Five neutrons in the 0g9/2 shell with an attraction in J = 4 pairs alone: bounds on the lowest I = 9/2 level

Five neutrons occupy one j = 9/2 orbit, a finite basis of 10 states. In MeV,
H = −n₄,
where n_J counts the pairs of angular momentum J = 0, 2, …, 8. The lowest level thus has as many J = 4 pairs as its quantum numbers permit. Bound E, the lowest of the three levels with total spin I = 9/2.

After allowing for any numerical error, bounds are rounded outwards (lower ones down, upper ones up). Gaps and percentages come from the printed numbers.

⟨H⟩ depends only on the mean n_J ≥ 0, so minimizing it under any conditions that every state obeys bounds E from below. There are 5·4/2 = 10 pairs, so E ≥ 10·(−1) = −10. Written as a sum over pairs, I² fixes X = 6 n₂ + 20 n₄ + 42 n₆ + 72 n₈ at I(I + 1) + 5·3·j(j + 1) = 99/4 + 1485/4 = 396. These sum rules give −6.24, at n₄ = 81/13 and n₈ = 49/13.

The square of the rank-k multipole operator (k = 2, …, 9) can't be negative. Recoupled into pairs, it is G_k = 5 + 2 Σ R_k(J) n_J ≥ 0, with R_k(J) = −10{9/2 9/2 J; 9/2 9/2 k} (a 6j symbol). With v particles unpaired (the seniority), the quasi-spin Casimir gives n₀ = (5 − v)(7 − v)/20. The levels divide into 1 with v = 1, 1 with v = 3 and 1 with v = 5, so n₀ ≤ 6/5.

Of these 9 inequalities the minimum violates two. Each step imposes the violated one that raises the bound most. Bounds come from the unrounded minima.
1. G₄ = 5 + (2574 n₀ + 39 n₂ − 1051 n₄ + 984 n₆ − 1116 n₈)/1287 is −3.36 there. Imposing G₄ ≥ 0 gives E ≥ −5.03, at n₄ ≈ 5.02, n₆ ≈ 2.09 and n₈ ≈ 2.88. In its place, G₈ (which was −0.43) would give −6.05.
Now all 9 hold. The linear program's multipliers give a certificate, in which no term after the first is negative in this sector. Using Σ n_J = 10,
H = −3591/715 + (54/143) n₀ + (63/65) n₂ + (9/25) G₄ + (14/715) (X − 396) ≥ −3591/715.
Leaving out one group at a time, the linear program falls to −6.24 without the even-rank G_k, and can spare seniority or the odd-rank G_k.

Trial states in this sector bound E from above. The one of seniority 1, with n_J ≈ 1.20, 1.00, 1.80, 2.60, 3.40, gives E ≤ −1.79. One of greatest G₂, with n_J ≈ 1.12, 0.85, 2.52, 1.87, 3.64, gives E ≤ −2.52. The best I = 9/2 vector in 14 determinants (5 ms), with n_J ≈ 0.33, 0.61, 3.82, 2.06, 3.19, gives E ≤ −3.81. The best vector's excess of 1.22 MeV over −5.03 comes from the certificate's terms (multiplier times value in the unrounded state), led by (63/65)·0.606 for n₂ (48%), (9/25)·1.37 for G₄ (40%) and (54/143)·0.330 for n₀ (10%). The other 2% is rounding.

For O of the form a†a†a† (T1) or a†a†a (T2), the three-body terms of O†O + OO† ≥ 0 cancel, which leaves 22 matrix conditions on the n_J, of size ≤ 5. Step 1 violates ten, above all T2 at rank 9/2. That one implies 74 n₀ + 9 n₂ − 8 n₄ + 11 n₆ − 2 n₈ ≥ 0, where step 1 has −23, and this cut alone gives −4.87. With all 22, a minimum (uncertified) has n_J ≈ 0.35, 0.50, 4.07, 1.80, 3.28.
conditions | E ≥ | gap | time
sum rules | −6.24 | 134% | <1 ms
linear program | −5.03 | 67% | <1 ms
+ T1 | −4.17 | 20% | 10 ms
+ T2 | −4.08 | 15% | 30 ms
Gaps to the upper bound are shares of the 1.81 MeV of binding below −2.00, the mean energy of all states. So −4.08 ≤ E ≤ −3.81 MeV, with the lower bound from the T2 row, whose own certificate isn't printed.

Nearby spins have these numbers of levels, two lower bounds and upper bound.
I | levels | linear program | + T1, T2 | E ≤
1/2 | 1 | −5.25 | −2.73 | −2.72
3/2 | 1 | −5.29 | −4.06 | −1.65
5/2 | 2 | −5.34 | −4.25 | −3.37
7/2 | 2 | −5.20 | −4.20 | −3.09
9/2 | 3 | −5.03 | −4.08 | −3.81
11/2 | 2 | −4.81 | −3.89 | −1.97
13/2 | 2 | −4.56 | −3.67 | −2.74
15/2 | 2 | −4.26 | −3.41 | −3.18
The ground state lies at or below −3.81. Run on all 12 possible spins, listed or not, the linear program leaves I ≤ 17/2 for it, the least bound among the rest being −3.56 at I = 19/2. Adding T1 and T2 leaves 3/2 ≤ I ≤ 11/2, the least bound among the rest being −3.67 at I = 13/2.